An exciton in a cavity of radius 2: a lower bound from the local energy, built term by term

Particles 1 and 2 move with masses 1 and 1 and charges −1 and 1, around a fixed centre. The distances of 1 and 2 from the centre are a and b, and from each other u. Throughout, ∇² stands for Σ∇ᵢ²/mᵢ and ∇f·∇g for Σ∇ᵢf·∇ᵢg/mᵢ, summed over the moving particles. A hard wall confines them to a ≤ 2 and b ≤ 2. E is the ground-state energy. In units with ħ = 1, in which the Coulomb energy of unit charges at unit distance is 1,
  H = −∇²/2 + V, with V = −1/u.
A large variational calculation gives E ≈ 1.49351 (computed). The task is to prove a lower bound without a basis set.

The configurations are |a − b| ≤ u ≤ a + b, with a ≤ 2 and b ≤ 2. The cosines of the triangle's angles at 1, 2 and the centre are c₁ = (a² + u² − b²)/(2au), c₂ = (b² + u² − a²)/(2bu) and c = (a² + b² − u²)/(2ab). The lowest state is unique and has no nodes, so it is a function of a, b and u. With Δ = ∇²,
  |∇a|² = 1, |∇b|² = 1, |∇u|² = 2, ∇a·∇b = 0, ∇a·∇u = c₁, ∇b·∇u = c₂, Δa = 2/a, Δb = 2/b, Δu = 4/u.

The local energy of φ = exp(−S) is
  W = Hφ/φ = V + ΔS/2 − |∇S|²/2.
For any state ψ of this form, integration by parts gives ⟨ψ|H − W|ψ⟩ = ∫|∇ψ − ψ∇φ/φ|²/2 ≥ 0, so E ≥ inf W (Barta's inequality). Here S must be finite inside the region. It may have cusps, but no kink across a surface, which would add a delta function to W. W is concave in the coefficients of S, so optimizing them is a convex problem with one constraint for each configuration, and only a few constraints are active. Adding a multiple of f to S changes W at the rate Δf/2 − ∇S·∇f. It can raise the best bound by at most its coefficient times the sum of these rates, weighted by the active constraints' Lagrange multipliers. Limits are for ε → 0⁺. Where W diverges, the constraint is that its leading coefficient is not negative, and the rates are those of that coefficient. The rates use the printed coefficients. Multipliers and optimized values are only computed. The multipliers add up to 1, apart from those where W diverges, and negligible ones are left out. “Proved” means that W ≥ the bound, with its denominators cleared, was verified rigorously for all configurations by Bernstein subdivision. Proved bounds are rounded down, and the gaps and their percentages come from the bounds and E as printed.

Start with S = αu + β ln(4 − a²) + γ ln(4 − b²), for which
  W = (2α − 1)/u − α² − 3β/(4 − a²) + 2αβac₁/(4 − a²) − 2(β² + β)a²/(4 − a²)² − 3γ/(4 − b²) + 2αγbc₂/(4 − b²) − 2(γ² + γ)b²/(4 − b²)².
With γ = −1, β = −1 and α = 0.5, E ≥ 1.05 is proved, which leaves a gap of 0.44 to the computed E.
At the optimum, the active constraints are:
  (1) a = 0.76, b = 0.76, u = 1.52 (in line on opposite sides of the centre): multiplier 1
  (2) a = 1 − ε, b = 2 − ε, u = 1 (particle 2 at the wall, in line on the same side of the centre): ε²W → −γ²/2 − γ/2, multiplier 1.1
  (3) a = 2 − ε, b = 1 − ε, u = 1 (particle 1 at the wall, in line on the same side of the centre): ε²W → −β²/2 − β/2, multiplier 1.1
  (4) a = ε, b = ε, u = ε (both at the centre, 60° apart as seen from the centre): εW → 2α − 1, multiplier 0.29
Constraint (1) lies on a = b, u = 2b, where
  W = (2α − 1)/(2b) − 3(β + γ)/(4 − b²) − 2(β + γ)b²/(4 − b²)² − (α − 2βb/(4 − b²))²/2 − (α − 2γb/(4 − b²))²/2.

Each new term comes from a scan of simple ones, with constants sized from the variational wave function. Every candidate in turn is added, with all the coefficients roughly optimized, and one is picked by how much of the gap it closes, with a penalty for a long Δf. The other candidates shown are sampled afterwards, favouring those that gain, but leaving out any that beat it or nearly tie. Pairs of the candidates shown are tried too, though some may be skipped. A pair is kept only if it looks clearly better than those tried that include the term picked and have no tiny coefficient. The search also tries dropping a term that it added earlier, or changing any constant in it. These tries are reported only when they are adopted.

Round 1. About 200 candidates are tried for a term δf, including these:
  f = b²u, Δf = 4b²/u + 6u + 4bc₂.
  f = u²/(2 + a + b)², Δf = 12/(2 + a + b)² − 4u²/(a(2 + a + b)³) − 4u²/(b(2 + a + b)³) − 8u(c₁ + c₂)/(2 + a + b)³ + 12u²/(2 + a + b)⁴. It makes εW → −2δ/27 at a = 1 + ε, b = ε, u = 1, so δ ≤ 0.
  f = (u − a)²/(5 + a + u)², Δf = −4(u − a)/(a(5 + a + u)²) + 8(u − a)/(u(5 + a + u)²) + 2(3 − 2c₁)/(5 + a + u)² − 4(u − a)²/(a(5 + a + u)³) − 8(u − a)²/(u(5 + a + u)³) − 8(u − a)/(5 + a + u)³ + 6(3 + 2c₁)(u − a)²/(5 + a + u)⁴. It makes εW → −7δ/108 at a = ε, b = 1 + ε, u = 1, so δ ≤ 0.
  f = ab/(10 + a + b + u), Δf = 2a/(b(10 + a + b + u)) + 2b/(a(10 + a + b + u)) − 2a(2 + c₂)/(10 + a + b + u)² − 4ab/(u(10 + a + b + u)²) − 2b(2 + c₁)/(10 + a + b + u)² + 4ab(2 + c₁ + c₂)/(10 + a + b + u)³. It makes εW → δ/12 at a = 1 + ε, b = ε, u = 1, so δ ≥ 0.
With all the coefficients optimized again:
  f | rates at (1), (2), (3), (4) | weighted sum | best δ | bound
  b²u | 3.6, 0, 0, 0 | 3.6 | 0.013 | 1.10
  u²/(2 + a + b)² | −0.25, 0, 0, 0 | −0.25 | −1.2 | 1.17
  (u − a)²/(5 + a + u)² | −0.012, 0, 0, 0 | −0.012 | −0.86 | 1.06
  ab/(10 + a + b + u) | 0.027, 0, 0, 0 | 0.027 | no gain (meaning under about 1% of what is left to gain)
Keep u²/(2 + a + b)², so that S = αu + β ln(4 − a²) + γ ln(4 − b²) + δu²/(2 + a + b)².
With δ = −1, γ = −1, β = −1 and α = 0.67, E ≥ 1.16 is proved, which leaves a gap of 0.33.
At the optimum, the active constraints are:
  (1) a = 0.65, b = 0.65, u = 0.94 (93° apart as seen from the centre): multiplier 0.81
  (2) a = 1.2, b = 1.2, u = 2.4 (in line on opposite sides of the centre): multiplier 0.19
  (3) a = 2 − ε, b = 1 − ε, u = 1 (particle 1 at the wall, in line on the same side of the centre): ε²W → −β²/2 − β/2, multiplier 1.1
  (4) a = 1 − ε, b = 2 − ε, u = 1 (particle 2 at the wall, in line on the same side of the centre): ε²W → −γ²/2 − γ/2, multiplier 1.1
Constraint (1) lies on b = a, where
  W = (2α − 1)/u + 6δ/(2 + 2a)² − 8δu²/(a(2 + 2a)³) + 6δu²/(2 + 2a)⁴ − 3(β + γ)/(4 − a²) − 2(β + γ)a²/(4 − a²)² − (4a² − u²)(α + 2δu/(2 + 2a)²)²/(4a²) − (0.5αu/a + δu²/(a(2 + 2a)²) − 2δu²/(2 + 2a)³ − 2βa/(4 − a²))²/2 − (0.5αu/a + δu²/(a(2 + 2a)²) − 2δu²/(2 + 2a)³ − 2γa/(4 − a²))²/2.

Round 2. About 200 candidates are tried for a term ηf, including these:
  f = abu/(3 + a + b + u)².
  f = ln(2 + a² + b²), Δf = 12/(2 + a² + b²) − 4a²/(2 + a² + b²)² − 4b²/(2 + a² + b²)².
  f = u²/(3 + a + b + u), Δf = 12/(3 + a + b + u) − 2u²/(a(3 + a + b + u)²) − 2u²/(b(3 + a + b + u)²) − 4u(3 + c₁ + c₂)/(3 + a + b + u)² + 4u²(2 + c₁ + c₂)/(3 + a + b + u)³.
  f = 1/(5 + a + b), Δf = −2/(a(5 + a + b)²) − 2/(b(5 + a + b)²) + 4/(5 + a + b)³.
With all the coefficients optimized again:
  f | rates at (1), (2), (3), (4) | weighted sum | best η | bound
  abu/(3 + a + b + u)² | 0.027, −0.074, 0, 0 | 0.0078 | 0.87 | 1.17
  ln(2 + a² + b²) | 1.2, −0.48, 0, 0 | 0.88 | 0.32 | 1.31
  u²/(3 + a + b + u) | 0.31, −0.96, 0, 0 | 0.069 | 0.098 | 1.17
  1/(5 + a + b) | −0.031, 0.029, 0, 0 | −0.020 | −6.9 | 1.23
Keep ln(2 + a² + b²), so that S = αu + β ln(4 − a²) + γ ln(4 − b²) + δu²/(2 + a + b)² + η ln(2 + a² + b²).
With η = 0.3, δ = −0.8, γ = −1, β = −1 and α = 0.51, E ≥ 1.3 is proved, which leaves a gap of 0.19.
At the optimum, the active constraints are:
  (1) a = 0.4, b = 1.26, u = 0.86 (in line on the same side of the centre): multiplier 0.61
  (2) a = 1.24, b = 1.24, u = 2.48 (in line on opposite sides of the centre): multiplier 0.37
  (3) a = 0.11, b = 0.03, u = 0.08 (in line on the same side of the centre): multiplier 0.02
  (4) a = 2 − ε, b = 1 − ε, u = 1 (particle 1 at the wall, in line on the same side of the centre): ε²W → −β²/2 − β/2, multiplier 1.1
  (5) a = 1 − ε, b = 2 − ε, u = 1 (particle 2 at the wall, in line on the same side of the centre): ε²W → −γ²/2 − γ/2, multiplier 0.18

Round 3. About 190 candidates are tried for a term ζf, including these:
  f = au/(a + u), Δf = 2(2a⁴ + a³u − ab²u + au³ + u⁴)/(au(a + u)³).
  f = (a − b)²/(1 + u)², Δf = 4(a − b)/(a(1 + u)²) − 4(a − b)/(b(1 + u)²) + 4/(1 + u)² − 8(a − b)²/(u(1 + u)³) + 8(a − b)(c₂ − c₁)/(1 + u)³ + 12(a − b)²/(1 + u)⁴.
  f = abu/(10 + a + b + u)².
  f = ln(1 + u), Δf = 4/(u(1 + u)) − 2/(1 + u)².
  f = (a − b)²/(3 + u)², Δf = 4(a − b)/(a(3 + u)²) − 4(a − b)/(b(3 + u)²) + 4/(3 + u)² − 8(a − b)²/(u(3 + u)³) + 8(a − b)(c₂ − c₁)/(3 + u)³ + 12(a − b)²/(3 + u)⁴.
With all the coefficients optimized again:
  f | rates at (1), (2), (3), (4), (5) | weighted sum | best ζ | bound
  au/(a + u) | 0.40, −0.66, 7.7, 0, 0 | 0.15 | no gain
  (a − b)²/(1 + u)² | −2.0, 0.17, −2.5, 0, 0 | −1.2 | −0.047 | 1.344
  abu/(10 + a + b + u)² | 0.0098, −0.027, 0.0030, 0, 0 | −0.0040 | no gain
  ln(1 + u) | −0.00031, −0.76, 21, 0, 0 | 0.14 | 0.19 | 1.325
  (a − b)²/(3 + u)² | −0.38, 0.067, −0.25, 0, 0 | −0.21 | −0.23 | 1.340
Keep (a − b)²/(1 + u)², so that S = αu + β ln(4 − a²) + γ ln(4 − b²) + δu²/(2 + a + b)² + η ln(2 + a² + b²) + ζ(a − b)²/(1 + u)².
With ζ = −0.05, η = 0.4, δ = −1.15, γ = −1, β = −1 and α = 0.52, E ≥ 1.34 is proved, which leaves a gap of 0.15.

So far, S = 0.52u − ln(4 − a²) − ln(4 − b²) − 1.15u²/(2 + a + b)² + 0.4 ln(2 + a² + b²) − 0.05(a − b)²/(1 + u)²
gives E ≥ 1.34. The gap is 35% of the first one. Optimized, all the terms give 1.344, and leaving out one that was added earlier would give:
  without u²/(2 + a + b)²: 1.09
  without ln(2 + a² + b²): 1.17

The search went further. Those steps are left out, as each gained little or was not proved, but they did lead to a better bound. The best one proved is E ≥ 1.352, which leaves a gap of 0.14, and comes from
  S = 0.524u − ln(4 − a²) − ln(4 − b²) − u²/(2 + a + b)² + 0.34 ln(2 + a² + b²) − 0.08(a − b)²/(1 + u)² + 0.004(a² − b²)².